Choosing N-representability conditions beyond P, Q and G: 12 electrons in 9 orbitals of the molecule NC(=S)S with its C–S3 bond stretched to 3.35 Å

The molecule CH₃NS₂ (SMILES NC(=S)S, with its heavy atoms numbered from the left), with its C–S3 bond stretched from 1.63 to 3.35 Å. It lies in the xy plane. Bond lengths in Å: N–C 1.34. We keep 12 electrons in 9 atom-centred combinations of RHF/6-31G orbitals, and freeze the other 36. They are 1 = sp(N→C), 2 = sp(C→N), 3 = sp(C), 4 = s(S3), 5 = pz(N), 6 = pz(C), 7 = pz(S3), 8 = p(S3), 9 = p′(S3).

H = Σ h_pq E_pq + ½ Σ (pq|rs)(E_pq E_rs − δ_qr E_ps), where E_pq = a_p†a_q + b_p†b_q, and a and b annihilate up and down electrons. Our bounds are for this finite model, defined by these rounded integrals, with h_pq = h_qp, (pq|rs) = (qp|rs) = (rs|pq) and all others zero. Repulsion integrals under 2 were replaced by their mean field. All energies are in millihartree.
h11 = −4028, h22 = −3809, h33 = −3654, h44 = −3969, h55 = −3486, h66 = −3408, h77 = −3379, h88 = −3380, h99 = −3451, h12 = −604, h13 = −25, h14 = −4, h18 = 3, h19 = −4, h23 = −172, h24 = 5, h28 = −1, h29 = −7, h34 = 4, h38 = −1, h39 = 4, h48 = −15, h49 = −145, h56 = −110, h57 = 1, h67 = −4, h89 = −5
(11|11) = 965, (11|22) = 554, (11|33) = 355, (11|44) = 130, (11|55) = 699, (11|66) = 399, (11|77) = 128, (11|88) = 129, (11|99) = 136, (22|22) = 807, (22|33) = 551, (22|44) = 150, (22|55) = 412, (22|66) = 607, (22|77) = 148, (22|88) = 148, (22|99) = 160, (33|33) = 656, (33|44) = 182, (33|55) = 290, (33|66) = 537, (33|77) = 178, (33|88) = 178, (33|99) = 197, (44|44) = 525, (44|55) = 123, (44|66) = 153, (44|77) = 474, (44|88) = 474, (44|99) = 477, (55|55) = 689, (55|66) = 327, (55|77) = 122, (55|88) = 122, (55|99) = 128, (66|66) = 596, (66|77) = 150, (66|88) = 150, (66|99) = 163, (77|77) = 470, (77|88) = 417, (77|99) = 420, (88|88) = 469, (88|99) = 419, (99|99) = 474
(12|12) = 16, (13|13) = 9, (15|15) = 77, (16|16) = 2, (23|23) = 46, (25|25) = 4, (26|26) = 65, (36|36) = 71, (39|39) = 2, (47|47) = 103, (48|48) = 103, (49|49) = 104, (56|56) = 5, (78|78) = 26, (79|79) = 26, (89|89) = 26
(11|12) = 15, (11|13) = −52, (11|19) = −3, (11|23) = 32, (11|28) = −2, (11|29) = 4, (11|34) = −2, (11|48) = 4, (11|49) = 17, (11|56) = −4, (11|89) = 2, (22|12) = 26, (22|13) = −2, (22|23) = 33, (22|24) = 2, (22|28) = −3, (22|29) = 5, (22|34) = −5, (22|39) = −4, (22|48) = 2, (22|49) = 24, (22|67) = −2, (33|12) = −10, (33|13) = 26, (33|34) = −5, (33|49) = 34, (33|56) = −10, (44|13) = 5, (44|23) = −2, (44|34) = −2, (44|39) = −10, (44|49) = −3, (55|13) = −35, (55|19) = −2, (55|23) = 25, (55|29) = 2, (55|34) = −2, (55|48) = 5, (55|49) = 15, (55|56) = −7, (55|89) = 2, (66|12) = 4, (66|13) = 11, (66|23) = 14, (66|24) = 2, (66|28) = −2, (66|29) = 3, (66|34) = −5, (66|39) = −2, (66|49) = 24, (66|56) = −7, (66|67) = −2, (77|13) = 5, (77|39) = −7, (77|49) = 2, (88|13) = 5, (88|39) = −7, (88|49) = 2, (99|12) = −2, (99|13) = 6, (99|23) = −2, (99|39) = −7, (99|49) = 5
(12|13) = −3, (12|23) = 7, (12|56) = 6, (13|23) = −8, (15|16) = 4, (15|25) = 6, (15|26) = 20, (15|35) = −7, (15|36) = 10, (16|25) = 3, (16|26) = 4, (16|36) = 5, (23|48) = 2, (23|56) = 3, (25|26) = 8, (25|36) = 5, (26|35) = −2, (26|36) = 36, (34|49) = −4, (35|36) = −5, (36|47) = 3, (36|79) = 2, (39|49) = 4, (47|79) = 2, (48|89) = 2

How cheaply can we bound the energy E of the lowest singlet to within 0.5? The variational 2-RDM (two-electron reduced density matrix) lower bound, or bootstrap, is a semidefinite program. Its unknowns are the one- and two-body moments (expectation values), and it minimizes ⟨H⟩ under conditions that the true state meets. The moments that it finds, the minimizer, need not be those of any state. They can be taken real, and averaged over spin rotations and the changes of orbitals' signs that leave H unchanged. We start with the sum rules ⟨N⟩ = 12, ⟨E_pq N⟩ = 12⟨E_pq⟩ and ⟨S²⟩ = 0, and with ⟨O†O⟩ ≥ 0 for every O that removes two electrons (the P condition), adds two (Q) or moves one (G). At each step we try further conditions, going on to larger ones, up to a limit, if none gains much. We shortlist them by their results, and from that list keep the cheapest that meets the target, or else the cheapest that gains at least three quarters as much as the best.

For orbital 1, say, α1 = a1†a1, β1 = b1†b1, α1′ = 1 − α1, n1 = E11, m1 = 2 − n1, q1 = n1 − 1, S1 is its spin, and z1, s1 and d1 project on zero, single and double occupation. A configuration lists the number of electrons in each orbital. The upper bound comes from a trial state, here the lowest singlet eigenvector, at −26110.45. Its main configurations, with their weights rounded down, are 112220220 26.7%, 112211220 15.1%, 202220220 12.7%, 202211220 12.1%, 022220220 8.0%, 022211220 2.7%. Numbers are computed in floating point unless they are called proved. Proved bounds are rounded outwards. Unproved energies and gains can be off by 1 in their last digit, as we round them so that they add up. Working uses the printed numbers, an expectation value given without working uses the unrounded moments, and a 0 may be a small number rounded.

Step 1. P, Q and G give −26119.80, which leaves a gap of 9.35. We show a few of the moments, rounded, in units of 10⁻⁴. We mostly pick ones that differ a lot from the trial state's, or that a test below depends on.
moment | meaning | trial state | minimizer
m3 | holes in sp(C) | 820 | 1509
z7 | pz(S3) empty | 780 | 718
z8 | p(S3) empty | 506 | 436
m7n9 | holes in pz(S3) times electrons in p′(S3) | 3131 | 3426
S3·S9 | spin correlation of sp(C) and p′(S3) | −469 | −895
E23 | an electron from sp(C) to sp(C→N) | 213 | 300
E93 | an electron from sp(C) to p′(S3) | 3168 | 3660
Against the trial state, the minimizer changes the terms of H that move no electrons by −7.4. Among the others, it saves most on moving an electron from sp(C) to p′(S3) (−4.1), then an electron from sp(C) to sp(C→N) (−1.8), then a pair from sp(C) to pz(C) (−1.6).

Erdahl's T1 condition is ⟨O†O + OO†⟩ ≥ 0 for any sum O of products of three annihilators. The three-body terms cancel. T2 is like T1, but for products of a creator followed by two annihilators. The negative eigenvalues of the whole T1 matrix, over spin orbitals, add up to −1960 in those units, with most weight on products of the orbitals 356 (10%), 123 (8%), 366 (6%) and 369 (6%). Those of T2 add up to −16166, led by 7†36 (3%), 9†56 (3%), 3†79 (2%) and 9†36 (2%).

To find the numbered tests, we scan thousands of simple inequalities at the minimizer, and pick a few that it breaks, favouring short ones with a large estimated gain.

(1) X = α9 + β9 − α7′ − β7′ − β8′ takes integer values, so X(X − 1) ≥ 0.
⟨½X(X − 1)⟩ = ⟨α7′ + β7′ + β8′ + α7′β7′ + α7′β8′ + β7′β8′ − α7′α9 − β7′α9 − α7′β9 − β7′β9 − β8′α9 − β8′β9 + α9β9⟩ = 873 + 873 + 523 + 718 + 1 + 1 − 854 − 859 − 859 − 854 − 481 − 521 + 1330 = −109, which is impossible. The trial state gives 26.4. Mixing in 109/135.4 ≈ 81% of the trial state would repair it, so alone it can close at most that much of the gap.

(2) X = n9 − m7 − m8, the electrons in pz(S3), p(S3) and p′(S3) less 4, takes integer values, so X² ≥ X.
⟨X⟩ = ⟨n9 − m7 − m8⟩ = 4040 − 1746 − 1046 = 1248
⟨X²⟩ = ⟨m7 + m8 + n9 + 2 z7 + 2 z8 + 2 d9 + 2 m7m8 − 2 m7n9 − 2 m8n9⟩ = 1746 + 1046 + 4040 + 2(718) + 2(436) + 2(1330) + 2(2) − 2(3426) − 2(2003) = 946
⟨½X(X − 1)⟩ = ½(946) − ½(1248) = −151, which is impossible. The trial state gives 25.7. So alone it can close at most 151/176.7 ≈ 85% of the gap.

Three sets in braces give the orbitals for each of O's three factors. We can ask that a few orbitals have a positive reduced density matrix, with only the electron numbers and spins that the other orbitals can complete. Its higher moments are new unknowns, shared with any other condition on those orbitals.
A condition's cost is its number of Lagrange multipliers: one for an equation or inequality, and r(r + 1)/2 for each spin block with r rows, which makes 10044 for P, Q and G. Its least eigenvalue is that of its matrix at the current minimizer, in the moments' units, with a row for each distinct product of operators. Its gain is the rise in the bound when we add it and solve again. A density matrix has a row for each allowed state. Higher moments are chosen to make the least eigenvalue as large as possible, even where kept conditions share them.
To search for good orbitals for a type of condition, we estimate the gains of many choices, solve with up to three of the most promising, and list the best. Other candidates may just take the orbitals of a numbered test. In all we solve with 9 conditions, and list 6.
condition | cost | least eigenvalue | gain
(2) alone | 1 | – | 1.51
(1) alone | 1 | – | 0.18
density matrix of {7,8,9} | 105 | −2.1 | 1.51
T1 on {2,3,6}{1,2,3,5}{1,2,3,5} | 650 | −93 | 2.65
density matrix of {1,2,3,5} | 902 | −0.87 | 2.87
T2 on {3,5,6,7,9}†{3,6}{3,5,9} | 1865 | −91 | 0.53
We keep T1 on {2,3,6}{1,2,3,5}{1,2,3,5}, and the gap falls to 6.70.

Step 2.
moment | meaning | trial state | minimizer
m3 | holes in sp(C) | 820 | 1362
s6 | pz(C) singly occupied | 3840 | 4045
m3q5 | holes in sp(C) times excess electrons in pz(N) | 453 | 632
S3·S9 | spin correlation of sp(C) and p′(S3) | −469 | −822
E93 | an electron from sp(C) to p′(S3) | 3168 | 3723

The negative eigenvalues of T1 add up to −1388, led by 369 (12%), 129 (8%), 366 (7%) and 123 (5%). Those of T2 add up to −12937, led by 7†36 (4%), 3†39 (2%), 5†39 (2%) and 3†79 (2%).

(3) X = m3 − q5 − q6, or 4 less the electrons in sp(C), pz(N) and pz(C), takes integer values, so X² ≥ X.
⟨X⟩ = ⟨m3 − q5 − q6⟩ = 1362 − 5719 − (−5357) = 1000
⟨X²⟩ = ⟨2 + m3 + 2 z3 − s5 − s6 − 2 m3q5 − 2 m3q6 + 2 q5q6⟩ = 20000 + 1362 + 2(117) − 3980 − 4045 − 2(632) − 2(−48) + 2(−5746) = 911
⟨½X(X − 1)⟩ = ½(911) − ½(1000) = −44.5, which is impossible. The trial state gives 16. So alone it can close at most 44.5/60.5 ≈ 74% of the gap.

(4) This tests the amplitude for moving two electrons from sp(C) to pz(N) and pz(C) with the T1 operators u = a5a6b6, v = a5b5a6 and w = a3b3a6, writing (u,v) for ⟨u†v + vu†⟩.
(u,u) = ⟨α5α6β6 + α5′α6′β6′⟩ = ⟨1 − α5 − α6 − β6 + α5α6 + α5β6 + α6β6⟩ = 10000 − 7860 − 2322 − 2322 + 193 + 2115 + 299 = 103
(v,v) = ⟨α5β5α6 + α5′β5′α6′⟩ = ⟨1 − α5 − β5 − α6 + α5β5 + α5α6 + β5α6⟩ = 10000 − 7860 − 7860 − 2322 + 5870 + 193 + 2115 = 136
(w,w) = ⟨α3β3α6 + α3′β3′α6′⟩ = ⟨α6 + α3′β3′ − α3′α6 − β3′α6⟩ = 2322 + 117 − 289 − 368 = 1782
(u,v) = ⟨b6†b5 − b6†b5α5 − b6†b5α6⟩ = 3811 − 3281 − 575 = −45
(u,w) = ⟨−a5†b6†b3a3⟩ = −415
(v,w) = ⟨a5†b5†b3a3⟩ = −111
For O = 4u + 2v + w, (O,O) = 16(103) + 4(136) + 1782 + 16(−45) + 8(−415) + 4(−111) = −510, which is impossible. The trial state gives 223. So alone it can close at most 510/733 ≈ 70% of the gap.

Braces limit O to some orbitals. Doublet or quartet limits O to that spin.
We solve with 10 conditions, and list 7.
condition | cost | least eigenvalue | gain
(3) alone | 1 | – | 0.15
(4) alone | 1 | – | 0.10
density matrix of {3,5,6} | 105 | −1.8 | 0.34
T2 on {3,7}†{3,6}{3,5,7,9} | 570 | −112 | 0.12
density matrix of {1,2,3,5} | 902 | −0.43 | 1.39
quartet T2 on {1,2,3,5,6} | 1275 | −15 | 0.60
quartet T1 on {1,2,3,4,5,6,8,9} | 1596 | −23 | 0.41
We keep the density matrix of {1,2,3,5}, and the gap falls to 5.31.

Step 3.
moment | meaning | trial state | minimizer
m3 | holes in sp(C) | 820 | 1316
m3n9 | holes in sp(C) times electrons in p′(S3) | 708 | 1541
S3·S9 | spin correlation of sp(C) and p′(S3) | −469 | −795
E93 | an electron from sp(C) to p′(S3) | 3168 | 3730
E63² | a pair from sp(C) to pz(C) | −1331 | −1482

The negative eigenvalues of T1 add up to −1175, led by 369 (14%), 366 (7%), 356 (5%) and 566 (4%). Those of T2 add up to −10616, led by 7†36 (5%), 5†39 (2%), 3†39 (2%) and 8†36 (2%).

(5) This tests the amplitude for moving an electron from pz(N) to pz(C) with the T1 operators u = a3b6a9, v = a3b5a9, w = a5a6b6 and x = a3b3a6.
(u,u) = ⟨α3β6α9 + α3′β6′α9′⟩ = ⟨α3′ − α3′β6 − α3′α9 + β6α9⟩ = 222
(v,v) = ⟨α3β5α9 + α3′β5′α9′⟩ = ⟨α3′ − α3′β5 − α3′α9 + β5α9⟩ = 986
(w,w) = ⟨α5α6β6 + α5′α6′β6′⟩ = ⟨1 − α5 − α6 − β6 + α5α6 + α5β6 + α6β6⟩ = 113
(x,x) = ⟨α3β3α6 + α3′β3′α6′⟩ = ⟨α6 + α3′β3′ − α3′α6 − β3′α6⟩ = 1799
(u,v) = ⟨−b6†b5α3′ + b6†b5α9⟩ = 504
(u,w) = ⟨−a3†a9†a6a5⟩ = −3
(u,x) = ⟨a9†b6†b3a6⟩ = 123
(v,w) = 0
(v,x) = ⟨a9†b5†b3a6⟩ = −42
(w,x) = ⟨−a5†b6†b3a3⟩ = −419
For O = 6u − 3v − 3w − x, (O,O) = 36(222) + 9(986) + 9(113) + 1799 − 36(504) − 36(−3) − 12(123) + 18(0) + 6(−42) + 6(−419) = −2596, which is impossible. The trial state gives 1433.

We solve with 9 conditions, and list 6.
condition | cost | least eigenvalue | gain
(5) with any coefficients | 10 | −48 | 0.06
T1 on {3,5}{6,9}{3,5,6} | 115 | −76 | 0.29
quartet T1 on {1,2,3,5,6,8,9} | 630 | −8.1 | 0.16
density matrix of {1,3,5,6} | 902 | −0.76 | 1.67
quartet T2 on {1,2,3,5,6} | 1275 | −7.0 | 0.14
T2 on {3,7,9}†{3,5,6}{3,6,7,9} | 2208 | −116 | 0.18
We keep the density matrix of {1,3,5,6}, and the gap falls to 3.64.

Step 4.
moment | meaning | trial state | minimizer
z8 | p(S3) empty | 506 | 470
m7n9 | holes in pz(S3) times electrons in p′(S3) | 3131 | 3254
S3·S9 | spin correlation of sp(C) and p′(S3) | −469 | −658
S6·S7 | spin correlation of pz(C) and pz(S3) | −8 | −94
E93 | an electron from sp(C) to p′(S3) | 3168 | 3552
Against the trial state, the minimizer changes the terms of H that move no electrons by −0.3. Among the others, it saves most on moving an electron from sp(C) to p′(S3) (−3.2).

The negative eigenvalues of T1 add up to −876, led by 129 (10%), 369 (7%), 366 (7%) and 799 (6%). Those of T2 add up to −8764, led by 7†36 (4%), 3†39 (3%), 7†39 (2%) and 5†39 (2%).

(6) X = n9 − m4 − m7 − m8, the electrons in s(S3), pz(S3), p(S3) and p′(S3) less 6, takes integer values, so X² ≥ X.
⟨X⟩ = ⟨n9 − m4 − m7 − m8⟩ = 3624 − 42 − 1696 − 1107 = 779
⟨X²⟩ = ⟨m4 + m7 + m8 + n9 + 2 z4 + 2 z7 + 2 z8 + 2 d9 + 2 m4m7 + 2 m4m8 − 2 m4n9 + 2 m7m8 − 2 m7n9 − 2 m8n9⟩ = 42 + 1696 + 1107 + 3624 + 2(19) + 2(748) + 2(470) + 2(1281) + 2(2) + 2(1) − 2(79) + 2(3) − 2(3254) − 2(2056) = 739
⟨½X(X − 1)⟩ = ½(739) − ½(779) = −20, which is impossible. The trial state gives 8.2. So alone it can close at most 20/28.2 ≈ 71% of the gap.

(7) This tests the amplitude for moving an electron from sp(C) to p′(S3) with the T2 operators u = b3†a3a9, v = b9†a3a9, w = b6†a3a6 and x = b9†a1a9.
(u,u) = ⟨α3β3′α9 + α3′β3α9′⟩ = ⟨α3′ − α3′β3′ − α3′α9 + β3′α9⟩ = 5
(v,v) = ⟨α3α9β9′ + α3′α9′β9⟩ = ⟨α9 − α3′α9 + α3′β9 − α9β9⟩ = 93
(w,w) = ⟨α3α6β6′ + α3′α6′β6⟩ = ⟨α6 − α3′α6 + α3′β6 − α6β6⟩ = 2006
(x,x) = ⟨α1α9β9′ + α1′α9′β9⟩ = ⟨β9 + α1α9 − α1β9 − α9β9⟩ = 538
(u,v) = ⟨b9†b3α3′ − b9†b3α9⟩ = −41
(u,w) = ⟨−a9†b6†b3a6⟩ = −91
(u,x) = ⟨−a3†b9†b3a1⟩ = 38
(v,w) = ⟨−a6†b9†b6a9⟩ = −36
(v,x) = ⟨a1†a3α9 − a1†a3β9⟩ = 26
(w,x) = 0
For O = 16u + 6v + w − x, (O,O) = 256(5) + 36(93) + 2006 + 538 + 192(−41) + 32(−91) − 32(38) + 12(−36) − 12(26) − 2(0) = −5572, which is impossible. The trial state gives 3495.

We solve with 23 conditions, and list 12. From a long list like this one we also drop some at random, but never the best of all.
condition | cost | least eigenvalue | gain
(6) alone | 1 | – | 0.23
(7) with any coefficients | 10 | −19 | 0.05
T1 on {3,5}{6,9}{3,5,6} | 115 | −15 | 0.01
quartet T2 on {1,2,3,9} | 300 | −24 | 0.11
density matrix of {1,3,6,9} | 902 | −0.80 | 0.56
density matrix of {3,5,6,9} | 902 | −1.2 | 0.73
T1 on {1,2,3,6}{1,2,5,6}{1,3,5,6,9} | 2226 | −29 | 0.48
T1 on {1,2,3,5,6,9} | 2695 | −32 | 0.53
quartet T2 on {1,2,3,5,6,9} | 4095 | −40 | 0.45
T1 on {1,3,5,6,9}{2,3,5,6,9}{1,2,5,6,7,8,9} | 10866 | −40 | 0.90
all of T1 | 32490 | −56 | 1.07
T2 on {1,2,3,4,5,6,7,8,9}†{3,6,9}{3,5,6,7,8,9} | 35532 | −86 | 0.73
The last addition has cut the gain of T1 on {3,5}{6,9}{3,5,6} from 0.29 to 0.01. We keep T1 on {1,3,5,6,9}{2,3,5,6,9}{1,2,5,6,7,8,9}, and the gap falls to 2.74.

Step 5.
moment | meaning | trial state | minimizer
m3n9 | holes in sp(C) times electrons in p′(S3) | 708 | 1148
S3·S9 | spin correlation of sp(C) and p′(S3) | −469 | −625
S6·S7 | spin correlation of pz(C) and pz(S3) | −8 | −66
E93 | an electron from sp(C) to p′(S3) | 3168 | 3476
E63² | a pair from sp(C) to pz(C) | −1331 | −1398

The negative eigenvalues of T1 add up to −242, led by 799 (17%), 899 (9%), 566 (7%) and 466 (6%). Those of T2 add up to −6548, led by 7†36 (3%), 7†39 (3%), 3†39 (2%) and 8†39 (2%).

We solve with 5 conditions, and list 4.
condition | cost | least eigenvalue | gain
density matrix of {3,5,6,9} | 902 | −0.79 | 0.45
quartet T2 on {1,2,3,4,6,7,9}†{1,3,4,5,6,7,8,9}{2,3,4,5,6,7,8,9} | 31878 | −46 | 0.39
all of T1 | 32490 | −33 | 0.17
T2 on {3,5,6,7,8,9}†{3,6,7,9}{2,3,5,6,8,9} | 33381 | −59 | 0.35
We keep the density matrix of {3,5,6,9}, and the gap falls to 2.29.

Step 6.
moment | meaning | trial state | minimizer
m3 | holes in sp(C) | 820 | 998
S3·S9 | spin correlation of sp(C) and p′(S3) | −469 | −569
S6·S7 | spin correlation of pz(C) and pz(S3) | −8 | −50
E23 | an electron from sp(C) to sp(C→N) | 213 | 259
E93 | an electron from sp(C) to p′(S3) | 3168 | 3386

The negative eigenvalues of T1 add up to −105, led by 799 (16%), 126 (10%), 366 (6%) and 369 (5%). Those of T2 add up to −3189, led by 7†36 (2%), 8†79 (2%), 7†79 (2%) and 3†79 (2%).

We solve with 5 conditions, and list 4.
condition | cost | least eigenvalue | gain
density matrix of {2,3,4,9} | 902 | −0.08 | 0.04
quartet T2 on {1,2,3,4,6,7,9}†{1,3,4,5,6,7,8,9}{2,3,4,5,6,7,8,9} | 31878 | −18 | 0.22
all of T1 | 32490 | −18 | 0.08
T2 on {1,2,3,4,5,6,7,9}†{3,5,6,7}{1,3,4,5,6,9} | 59268 | −20 | 0.16
We keep quartet T2 on {1,2,3,4,6,7,9}†{1,3,4,5,6,7,8,9}{2,3,4,5,6,7,8,9}, and the gap falls to 2.07.

Step 7.
moment | meaning | trial state | minimizer
m3 | holes in sp(C) | 820 | 988
n9 | electrons in p′(S3) | 3339 | 3549
S3·S9 | spin correlation of sp(C) and p′(S3) | −469 | −562
E23 | an electron from sp(C) to sp(C→N) | 213 | 256
E93 | an electron from sp(C) to p′(S3) | 3168 | 3372
Against the trial state, the minimizer changes the terms of H that move no electrons by −0.89. Among the others, it saves most on moving an electron from sp(C) to p′(S3) (−1.79), then an electron from sp(C) to sp(C→N) (−0.77).

The negative eigenvalues of T1 add up to −23, led by 799 (12%), 369 (9%), 279 (8%) and 123 (7%). Those of T2 add up to −1176, led by 5†56 (2%), 9†69 (2%), 7†36 (2%) and 6†56 (2%).

We solve with 4 conditions, and list 3.
condition | cost | least eigenvalue | gain
density matrix of {1,2,3,6} | 902 | −0.03 | 0.26
quartet T1 | 3570 | −0.49 | 0.01
quartet T2 | 52650 | −10 | 0.07
We keep the density matrix of {1,2,3,6}, and the gap falls to 1.81.

In one more step we solve with 3 conditions, but the one that we would keep narrows the gap by only 8%. We stop without it.

T2′ extends T2 by letting each of its two squares add its own single annihilators, on any of the same orbitals, to O.
These seven additions cost 47002, and fall short of the target. Leaving out each addition in turn would lose 0.00, 0.42, 0.45, 0.20, 0.30, 0.20 and 0.26. For comparison, P, Q and G would leave 4.10 with all of T1 at a cost of 32490, or 0.36 with all of T2′ at a cost of 332028.

For the conditions that we kept, the Lagrange multipliers write H as a constant plus terms with nonnegative expectation values (a sum-of-squares certificate, too long to print). Rounding them and the trial state, checking in exact arithmetic and rounding the result outwards proves −26112.27 ≤ E ≤ −26110.45.
Evaluating the certificate in the trial state shows where the remaining gap is, rounded so as to add up: 0.01 in P, 0.07 in Q, 0.77 in G, 0.09 in the density matrix of {1,2,3,5}, 0.16 in the density matrix of {1,3,5,6}, 0.24 in T1 on {1,3,5,6,9}{2,3,5,6,9}{1,2,5,6,7,8,9}, 0.20 in the density matrix of {3,5,6,9}, 0.18 in quartet T2 on {1,2,3,4,6,7,9}†{1,3,4,5,6,7,8,9}{2,3,4,5,6,7,8,9} and 0.09 in the density matrix of {1,2,3,6}. The other condition has under 0.01.